Moment hierarchy for a Kitaev–Heisenberg-type model on a three-coordinated hexagonal net, K = (1, 1), J = 0.5

Spins 1/2 with Pauli matrices σ = (X, Y, Z) sit on an infinite three-coordinated hexagonal net. Its 3D cell has six sites (A1 to A6), and A6(1,0,0) is A6 shifted by (1,0,0) cells. Each cell's nine bonds form two symmetry classes:
class 1, K₁ = 1: x-bond A1–A2; y-bond A3–A5; z-bond A4–A6 (making dimers)
class 2, K₂ = 1: x-bonds A3–A4, A5–A6(1,0,0); y-bonds A1–A6(0,−1,1), A2–A4(1,0,1); z-bonds A1–A3, A2–A5(0,−1,0) (making chains)
H = Σ K σᵞᵢσᵞⱼ + J Σ σᵢ·σⱼ counts each bond once, with J = 0.5. Here γ is the bond's own axis. Bound the ground-state energy per site, e.

Bounds and proved ranges are rounded outwards (lower ends down, upper ends up). Gaps and percentages come from the printed numbers.

Let k₁, k₂ be the means of ⟨σᵞσᵞ⟩ over each class and c₁, c₂ those of ⟨σ·σ⟩ over each class. Then e = 0.5 k₁ + k₂ + 0.25 c₁ + 0.5 c₂. A symmetry that permutes the bonds' axes permutes X, Y and Z with them, by a rotation that includes time reversal if the permutation is odd. One bond is diagonal in Bell states, with levels −2.5, −0.5, 1.5, 1.5. Term by term, e ≥ −(3/2) × 2.5 = −3.7500.

Any state bounds e from above. These repeat a unit along the given cell vectors, perhaps with commuting or disjoint gates on top, so that interval arithmetic can evaluate them on the infinite lattice.
optimized unit | repeated by | e ≤
six unentangled spins | (1,0,0) (0,1,0) (0,0,1) | −1.25 + 10⁻⁶
six spins with 9 commuting gates exp(−iθSᶻSᶻ), one a bond, in local axes | (1,0,0) (0,1,0) (0,0,1) | −1.7382
one 16-site and one 8-site cluster | (2,0,0) (0,2,0) (0,0,1) | −1.6424
one 16-site and one 8-site cluster joined by four 4-site, two 3-site and one 2-site gate | (2,0,0) (0,2,0) (0,0,1) | −1.7918

The matrix ⟨P†Q⟩ over any list of operators is positive semidefinite in every state. A ground state averaged over symmetries keeps its energy, so entries can be equated under translations and 12 point operations, and many vanish or coincide by spin symmetries and time reversal. Optimizing over the remaining entries, or moments, is a semidefinite program, whose dual certificate is verified in interval arithmetic. The list is centred on A1, with 1 included, and reach is the sum of an operator's sites' distances from the centre, in bonds. For example, with A1, A2, A6(0,−1,1), A3 as sites 0 to 3, the matrix's real part includes
P \ Q | X₀ | X₁ | X₂ | iZ₀Y₂ | iZ₀Y₃
X₀ | 1 | k₁ | ⟨X₀X₂⟩ | k₂ | ⟨X₀X₂⟩
X₁ | k₁ | 1 | ⟨X₁X₂⟩ | 0 | 0
X₂ | ⟨X₀X₂⟩ | ⟨X₁X₂⟩ | 1 | −⟨X₀X₂⟩ | 0
iZ₀Y₂ | k₂ | 0 | −⟨X₀X₂⟩ | 1 | ⟨Y₂Y₃⟩
iZ₀Y₃ | ⟨X₀X₂⟩ | 0 | 0 | ⟨Y₂Y₃⟩ | 1

rung | operators added (how many) | moments | e ≥ | relative gap to −1.7918 | uncertified k₁, k₂, c₁, c₂ | seconds
1 | X, Y, Z to reach 1 (12); H's own bond strings to reach 1 (9) | 9 | −2.1651 | 21% | −0.58, −0.58, −1.73, −1.73 | <0.1
2 | X, Y, Z to reach 3 (66); H's own bond strings to reach 3 (27) | 234 | −2.1651 | 21% | −0.58, −0.58, −1.73, −1.73 | <0.1
3 | other Pauli strings on bonds to reach 3 (54) | 350 | −1.9956 | 11% | −0.54, −0.54, −1.58, −1.58 | <0.1
4 | products of spins two steps apart to reach 2 (81) | 739 | −1.9676 | 9.8% | −0.54, −0.54, −1.55, −1.55 | 0.3
5 | three-spin products to reach 3 (243) | 1369 | −1.9372 | 8.1% | −0.53, −0.53, −1.53, −1.53 | 2
6 | X, Y, Z to reach 4 (138); H's own bond strings to reach 5 (63); other Pauli strings on bonds to reach 5 (126) | 4242 | −1.9231 | 7.3% | −0.52, −0.52, −1.51, −1.51 | 16
Three-spin products live on connected triples.

Starting from rung 5's −1.9372, each group of operators is either dropped or extended by one shell, and the extensions' gains were used to choose rung 6:
operators | e ≥ if dropped | next reach (how many) | moments | e ≥ if extended
X, Y, Z | −1.9387 | 4 (138) | 2822 | −1.9317
H's own bond strings | −1.9372 | 5 (63) | 1981 | −1.9368
other Pauli strings on bonds | −1.9387 | 5 (126) | 2177 | −1.9269
products of spins two steps apart | −1.9403 | not run | – | –
three-spin products | −1.9676 | 5 (324) | 3155 | −1.9353
Dropping three-spin products costs most, 0.0304 or 21% of that rung's gap. Of the extensions that were run, that of other Pauli strings on bonds gains most, 0.0103 or 7.1% of that rung's gap. Adding other Pauli strings on bonds gained 0.1695 at first, but only 0.0015 of that is lost by dropping them now.

Rung 6 raises the −3.7500 found by hand to −1.9231, with a separate certificate that isn't printed. So −1.9231 ≤ e ≤ −1.7918, which is 0.5418 to 0.6731 below the unentangled state's −1.25. Diagonalizing 12 sites with periods (1,1,−1) (1,0,0) (0,1,1) gives an uncertified −1.9760, which the lower bound rules out for the infinite lattice. Minimizing and maximizing a mean under rung 5 and e ≤ −1.7918 bounds it too.
symmetry-averaged mean | rung 6, uncertified | best trial state | proved range
k₁ | −0.525 | −0.488 | −0.806 to −0.182
k₂ | −0.525 | −0.484 | −0.630 to −0.313
c₁ | −1.515 | −1.420 | not run
c₂ | −1.515 | −1.417 | −1.829 to −0.865

At other values of J, rung 5 and a state with commuting gates, its repeating unit and angles chosen afresh for each row, give these bounds, beside the rung's uncertified means:
J | e ≥ | e ≤ | relative gap | k₁ | k₂ | c₁ | c₂
−0.1 | −0.8662 | −0.7749 | 12% | −0.54 | −0.54 | 0.42 | 0.42
0.1 | −1.0269 | −0.9182 | 12% | −0.54 | −0.54 | −1.48 | −1.48
0.3 | −1.4795 | −1.3261 | 12% | −0.53 | −0.53 | −1.52 | −1.52
0.7 | −2.3965 | −2.1518 | 11% | −0.53 | −0.53 | −1.53 | −1.53
0.9 | −2.8564 | −2.5660 | 11% | −0.52 | −0.52 | −1.53 | −1.53
1.3 | −3.7775 | −3.3953 | 11% | −0.52 | −0.52 | −1.54 | −1.54